The Neumann gap of a nonomino

· A B C ·
D E · F G
H I · · ·

With ∂ψ/∂n = 0 on the boundary of these 9 unit squares, the continuum −∇² has λ₁ = 0. Bound λ₂. Where is its eigenfunction steepest?

Bounds are rounded outwards (lower ones down, upper ones up). Widths come from the printed bounds.

Let m be the mean of ψ on a square. Over adjacent pairs, Σ(m − m′)² ≤ ∫|∇ψ|², and the variance within the squares is at most ∫|∇ψ|²/π². Adding the variances between and within them gives 1/λ₂ ≤ 1/a + 1/π², where a is the gap of the squares' graph Laplacian.

Dropping HI leaves a tree. Join every pair of squares by its path. By Cauchy–Schwarz, 9/a is at most the largest total length of the paths through one link.

link | smaller side | sizes | each side's summed distances to it | total length
AB | BCFG | 4, 5 | 6, 8 | 4×5 + 5×6 + 4×8 = 82
AE | DEHI | 4, 5 | 4, 10 | 4×5 + 5×4 + 4×10 = 80
BC | CFG | 3, 6 | 3, 13 | 3×6 + 6×3 + 3×13 = 75
CF | FG | 2, 7 | 1, 19 | 2×7 + 7×1 + 2×19 = 59
DE | DH | 2, 7 | 1, 16 | 2×7 + 7×1 + 2×16 = 53
FG | G | 1, 8 | 0, 26 | 8 + 26 = 34
DH | H | 1, 8 | 0, 23 | 8 + 23 = 31
EI | I | 1, 8 | 0, 18 | 8 + 18 = 26

So a ≥ 9/82 and λ₂ ≥ 0.108. The full Laplacian has the diagonal (2, 2, 2, 2, 3, 2, 1, 2, 2). With 0.143 taken off it, the pivots are 1.86, 1.32, 1.10, 1.86, 1.41, 0.849, −0.321, 1.18, 0.0063. Only G's is negative, so a > 0.143 and λ₂ ≥ 0.140. From above, try a bilinear ψ with these corner values:

  ·  −4   1  10  15   ·
−14 −10  −3  13  19  22
−15 −14 −13  19  20  22
−16 −16 −16   ·   ·   ·

Summed from A to I, ∫|∇ψ|² = (370 + 988 + 256 + 84 + 426 + 172 + 40 + 16 + 40)/6 = 1196/3, ∫ψ² = (760 + 1474 + 7438 + 6360 + 3804 + 11422 + 15520 + 8380 + 7852)/36 = 31505/18 and ∫ψ = 3/4. Without its mean, ψ gives λ₂ ≤ 0.228. On triangles of diameter h, Crouzeix–Raviart elements with Liu's correction, and conforming linear ones, give these lower and upper bounds:

h | edges | lower | upper | width/upper | time
1 | 63 | 0.169 | 0.232 | 27% | 20 ms
1/2 | 234 | 0.183 | 0.209 | 12% | 20 ms
1/4 | 900 | 0.1903 | 0.1998 | 4.8% | 30 ms
1/8 | 3528 | 0.1930 | 0.1968 | 1.9% | 0.2 s (also bounding λ₃ to λ₆)

As the last mesh also gives λ₃ ≥ 0.974, the level is simple. An accurate trial state spends these percentages of its kinetic energy in each square, uncertified:

 · 18 37 13  ·
 4 17  ·  7  2
 1  1  ·  ·  ·

A, B and E take 72% of it, on 33% of the area.